A lower bound from overlapping impurity models for the dication of p-terphenyl in the Hubbard model

The neutral parent is C₁₈H₁₄, with the SMILES c1ccc(-c2ccc(-c3ccccc3)cc2)cc1. Its 18 carbons, numbered in that order, have one π orbital each, and the 20 bonds are 1–2–…–14, 15–16, 17–18, 1–18, 4–17, 5–16, 8–15 and 9–14. The Hamiltonian is H = −t Σ hᵢⱼ + U Σ nᵢ↑nᵢ↓, where hᵢⱼ = Σσ (c†ᵢσ cⱼσ + h.c.) hops along a bond. Here t = 1 and U = 2, so energies are in units of t.

We bound E₀, the lowest energy of this finite lattice model with 16 π electrons, by writing H as small impurity models plus free electrons.

Bounds are rounded outwards (lower ones down, upper ones up). Gaps and their percentages come from the printed numbers.

The Hückel levels are ±2.348, ±2.154, ±1.845, ±1.447, ±1 (four times) and ±0.593, so 16 free electrons close a shell below a gap of 0.407. The best determinant found gives −16.447 and a matrix-product state of bond dimension 320 gives E₀ ≤ −17.587. The difference, 1.140, serves as the correlation energy.

Let P be the spin-summed density matrix of free electrons at a temperature τ. For τ = 0.5, the best of seven tried for single atoms, the chemical potential is −0.35 and the occupations, each rounded from its full value, are 1.96, 1.95, 1.90, 1.80, 1.57 (×4), 1.24, 0.26, 0.13 (×4), 0.05, 0.02 and 0.01 (×2). In P, atom i is tied to just one other orbital, its bath fᵢ ∝ Σ Pᵢⱼcⱼ over j ≠ i. Since 2n↑n↓ = (n − 1)² + (n − 1), we take from H, for each atom, the two-orbital piece (nᵢ − 1)² − vΣσ(c†ᵢσfᵢσ + h.c.) + a(nᵢ − 1) + b(Σσ f†ᵢσfᵢσ − 1), with fᵢ normalized. What remains has no interaction, and the lowest energies of all the parts add up to a lower bound, although the fᵢ overlap. A piece's lowest energy is taken over all electron numbers. Below, fᵢ is row i of 100P, rounded and without its smallest entries, for the first of the equivalent atoms; v, a and b are tuned; and the slack is the piece's mean in the symmetry-averaged trial state less its bound.

atoms | fᵢ ∝ | v | a | b | energy ≥ | slack
1, 12 | 56c₂ + 56c₁₈ − 14c₄ + 5c₃ + 5c₁₇ − 3c₅ | 0.52 | 0.72 | 0.39 | −0.6736 | 0.060
2, 11, 13, 18 | 57c₃ + 56c₁ − 16c₁₇ − 5c₅ + 4c₁₈ + 3c₄ | 0.57 | 0.7 | 0.45 | −0.7573 | 0.051
3, 10, 14, 17 | 57c₂ + 51c₄ − 16c₁₈ − 6c₆ − 6c₁₆ + 5c₁ + 4c₅ + 3c₁₇ | 0.49 | 0.67 | 0.36 | −0.6168 | 0.062
4, 9 | 51c₃ + 51c₁₇ + 43c₅ − 14c₁ − 5c₇ − 5c₁₅ + 4c₆ + 4c₁₆ + 3c₂ − 3c₈ + 3c₁₈ | 0.59 | 0.71 | 0.47 | −0.7918 | 0.068
5, 8 | 50c₆ + 50c₁₆ + 43c₄ − 13c₈ − 5c₂ − 5c₁₈ + 4c₃ + 4c₇ + 4c₁₅ + 4c₁₇ − 3c₁ − 3c₉ | 0.58 | 0.77 | 0.45 | −0.7824 | 0.057
6, 7, 15, 16 | 58c₇ + 50c₅ − 15c₁₅ − 6c₃ − 6c₁₇ − 5c₉ + 4c₄ + 4c₈ + 3c₁₆ | 0.53 | 0.69 | 0.4 | −0.6866 | 0.054

The 18 pieces add up to at least −12.7384. H's one-body matrix less theirs has eigenvalues e = −2.349, −2.147, −1.844, −1.468, −1.115, −1.082, −1.071 (twice), −1.066, −1.064, −1.063, −1.060 (twice), −0.925, −0.922, −0.584, −0.226 and 0.018, and the remainder is Σ e(n − 1) over those orbitals, plus (U/2)(16 − 18) = −2. With 16 electrons Σ e(n − 1) is at least −4.195, so E₀ ≥ −2 − 4.195 − 12.7384 = −18.9334. The 18 pieces' slacks add up to 1.038, which is 77% of the 1.3464 between this and the upper bound. The pieces take so much hopping that the gap at the Fermi level shrinks from 0.407 to almost nothing in the remainder.

With P unrounded, τ sets how far the baths reach. A piece can also be a bond with its baths (orthogonalized to it and each other), any one-body terms and tuned shares of U. Each bound is found and verified in about 0.1 s for atoms and 0.6 s for bonds, and gaps are shares of the correlation energy.

τ | neighbours' share of Σ Pᵢⱼ², i ≠ j | E₀ ≥ from 18 atoms | gap | E₀ ≥ from 20 bonds | gap
0.1 | 86% | −19.688 | 184% | −18.466 | 77%
0.2 | 90% | −18.927 | 118% | −18.303 | 63%
0.3 | 92% | −18.931 | 118% | −18.260 | 59%
0.5 | 95% | −18.904 | 116% | −18.231 | 56%
0.7 | 97% | −18.972 | 121% | −18.256 | 59%
1 | 99% | −19.165 | 138% | −18.369 | 69%
2 | 99.8% | −19.465 | 165% | −18.548 | 84%

At τ = 0.5, the 26 connected triples with their baths (up to six orbitals, 26 s) give E₀ ≥ −17.846, a gap of 23%. Without baths, the bounds and gaps are −23.588 (526%) for atoms, −21.710 (362%) for bonds, −19.700 (185%) for triples and −18.750 (102%) for connected sets of four. At best, −17.846 ≤ E₀ ≤ −17.587. At other U, the best of those temperatures give:

U | best determinant | E₀ ≤ | τ | E₀ ≥ from atoms | gap | τ | E₀ ≥ from bonds | gap
0.5 | −21.799 | −21.873 | 0.2 | −22.065 | 259% | 0.2 | −21.962 | 120%
1 | −20.014 | −20.304 | 0.2 | −20.756 | 156% | 0.3 | −20.540 | 81%
4 | −10.964 | −13.662 | 1 | −16.476 | 104% | 1 | −15.146 | 55%
8 | −6.963 | −9.784 | 2 | −14.384 | 163% | 1 | −12.115 | 83%